A sum of squares for a p-wave superconductor on an infinite stub chain

The c are fermion operators, and n = c†c. The number of particles is free. H is the sum of h over all shifts of the site numbers by multiples of 3. Enclose the ground-state energy per cell, e₀, for
  h = −n₃ + (c₂c₁ + c₃c₁ + c₄c₃ − c†₁c₂ − c†₁c₃ − c†₃c₄ + h.c.)

Bounds are rounded outwards (lower ones down, upper ones up). Percentages come from the rounded numbers as printed.

The aim is to write the energy as a constant plus squares A†A, whose means cannot be negative. H is unchanged by complex conjugation and shifts. Average the ground state over the group that these generate, and write ≃ between operators that then have equal means. Then h ≃ −n₃ + 2c₂c₁ + 2c₃c₁ + 2c₄c₃ − 2c†₁c₂ − 2c†₁c₃ − 2c†₃c₄. Take
  A₁ = c₃ − 2c₄ + 3c†₃ + 2c†₄
    A₁†A₁ = 13 − 8n₃ + (8c₄c₃ − 8c†₃c₄ + h.c.) ≃ 13 − 8n₃ + 16c₄c₃ − 16c†₃c₄
  A₂ = 3c₁ − 2c₂ − 2c₃ + 3c†₁ + 2c†₂ + 2c†₃
    A₂†A₂ = 17 + (12c₂c₁ + 12c₃c₁ − 12c†₁c₂ − 12c†₁c₃ + h.c.) ≃ 17 + 24c₂c₁ + 24c₃c₁ − 24c†₁c₂ − 24c†₁c₃
Let W = 3A₁†A₁ + 2A₂†A₂, and compare it with the energy term by term:
operator | coefficient in W | in 24h
c†₁c₂ | 2·(−24) = −48 | −48
c†₁c₃ | 2·(−24) = −48 | −48
c†₃c₄ | 3·(−16) = −48 | −48
c₂c₁ | 2·24 = 48 | 48
c₃c₁ | 2·24 = 48 | 48
c₄c₃ | 3·16 = 48 | 48
n₃ | 3·(−8) = −24 | −24
1 | 3·13 + 2·17 = 73 | 0
So 24h ≃ W − 73. As ⟨W⟩ ≥ 0, e₀ ≥ −73/24 ≥ −3.0417.

For an upper bound, take the state (unnormalized; a ket lists its sites' occupations, and its own creation operators stand in the order of those sites), repeated every three sites:
  3|100⟩ + 2|010⟩ + 2|001⟩ − 3|111⟩ on sites 3, 4 and 5, with ⟨c†₄c₅⟩ = 2/13, ⟨c†₃c₄⟩ = 3/13, ⟨c₅c₄⟩ = −9/26, ⟨c₄c₃⟩ = −3/13, ⟨n₃⟩ = 9/13
The blocks are created one after another. Between two of them, hopping and pairing have mean 0, and densities are independent. This gives −2·(2/13) − 2·(3/13) = −10/13 from the hopping, 2·(−9/26) + 2·(−3/13) = −15/13 from the pairing and −9/13 from the site terms. So ⟨h⟩ = −34/13 ≤ −2.6153.

Hence −3.0417 ≤ e₀ ≤ −2.6153, a gap of 22% of the energy that the trial state gains by hopping and pairing (1.923). A ring of 12 sites gives −3.000 (uncertified).